The best order of 5 unequal ions in a quartic well

5 classical particles move on the x axis: 2 of kind A (charge q = 2, trap energy 0.5x⁴), 2 of kind B (charge q = 4, trap energy x⁴) and 1 of kind C (charge q = 9, trap energy 2.25x⁴). A pair at distance r adds qq′/r. Find the order in the ground state, and enclose its energy E₀.

Bounds, including the cost of other orders, are rounded outwards (lower ones down, upper ones up), and the closest rival's energy down and its slack up. Percentages come from the printed bounds.

In a fixed order each pair energy is convex in x′ − x, so it lies above its tangent at trial positions, a constant force qq′/r². The particles then decouple. With G the net force on one from the others, minimizing qx⁴/4 − Gx gives E ≥ E_trial − Σ [qx⁴/4 − Gx + ¾(G⁴/q)^(1/3)] for that whole order. Take BBAAC at −1.888, −0.981, −0.207, 0.424, 1.503. For each later particle, a row gives the distance, the pair energy and the force on that particle.
B₁ | 0.907, 17.64057, 19.449 | 1.681, 4.75907, 2.831 | 2.312, 3.46021, 1.497 | 3.391, 10.61634, 3.131
B₂ | 0.774, 10.33592, 13.354 | 1.405, 5.69395, 4.053 | 2.484, 14.49275, 5.834
A₃ | 0.631, 6.33914, 10.046 | 1.71, 10.52632, 6.156
A₄ | 1.079, 16.68211, 15.461
particle | G | qx³ | slack
B₁ | −26.908 | −26.919 | 1.5×10⁻⁶
B₂ | −3.792 | −3.776 | 1.1×10⁻⁵
A₃ | −0.017 | −0.018 | 1.1×10⁻⁶
A₄ | 0.135 | 0.152 | 0.00014
C₅ | 30.582 | 30.558 | 4.9×10⁻⁶
The rows' pair energies sum to 36.47619 + 30.52262 + 16.86546 + 16.68211, and the trap adds 25.13121. The minimum for BBAAC is therefore in [125.67743, 125.67760].

trial for BBAAC | lower | upper | gap/E₀
equal spacing 0.8 from −1.8, matched to the equilibrium | 78 | 129 | 41%
equilibrium rounded to 0.1 | 123.8 | 125.8 | 1.6%
equilibrium rounded to 0.01 | 125.624 | 125.679 | 0.044%
equilibrium rounded to 0.001 | 125.67743 | 125.67760 | 0.00014%

The closest rival, ABBAC, taken at −2.127, −1.382, −0.441, 0.388, 1.494, has the unbalanced forces 0.012, −0.003, −0.029, −0.005, 0.043, so it can't go below its energy less its slack, 125.7550 − 0.0003 = 125.7547. Certifying all 16 orders (up to reflection) at their equilibria, in interval arithmetic, took 0.02 s.
rank | order | spacings | E, at least
1 | BBAAC | 0.91, 0.77, 0.63, 1.08 | 125.67759
2 | ABBAC | 0.74, 0.94, 0.83, 1.11 | 125.7550
3 | BABAC | 0.73, 0.75, 0.82, 1.10 | 126.063
4 | ABABC | 0.74, 0.75, 0.80, 1.32 | 126.163
5 | ACABB | 1.05, 1.16, 0.83, 0.93 | 126.389
6 | BAABC | 0.72, 0.58, 0.79, 1.31 | 126.594
7 | AABBC | 0.57, 0.72, 1.00, 1.34 | 126.70
8 | ABBCA | 0.76, 0.98, 1.41, 1.05 | 126.85
9 | ACBAB | 1.05, 1.39, 0.78, 0.75 | 127.06
10 | ABACB | 0.76, 0.80, 1.17, 1.25 | 128.26
11 | BAACB | 0.74, 0.61, 1.14, 1.25 | 128.55
12 | AACBB | 0.59, 1.04, 1.40, 0.95 | 128.90
13 | AABCB | 0.59, 0.75, 1.40, 1.26 | 129.03
14 | ABCBA | 0.77, 1.34, 1.34, 0.77 | 129.39
15 | ABCAB | 0.76, 1.32, 1.11, 0.77 | 129.39
16 | BACAB | 0.76, 1.11, 1.11, 0.76 | 129.41
The first equilibrium's energy is at most 125.67760. So 125.67759 ≤ E₀ ≤ 125.67760, and the ground state is BBAAC. Any inequivalent order costs at least 0.077 more, about 0.061% of E₀.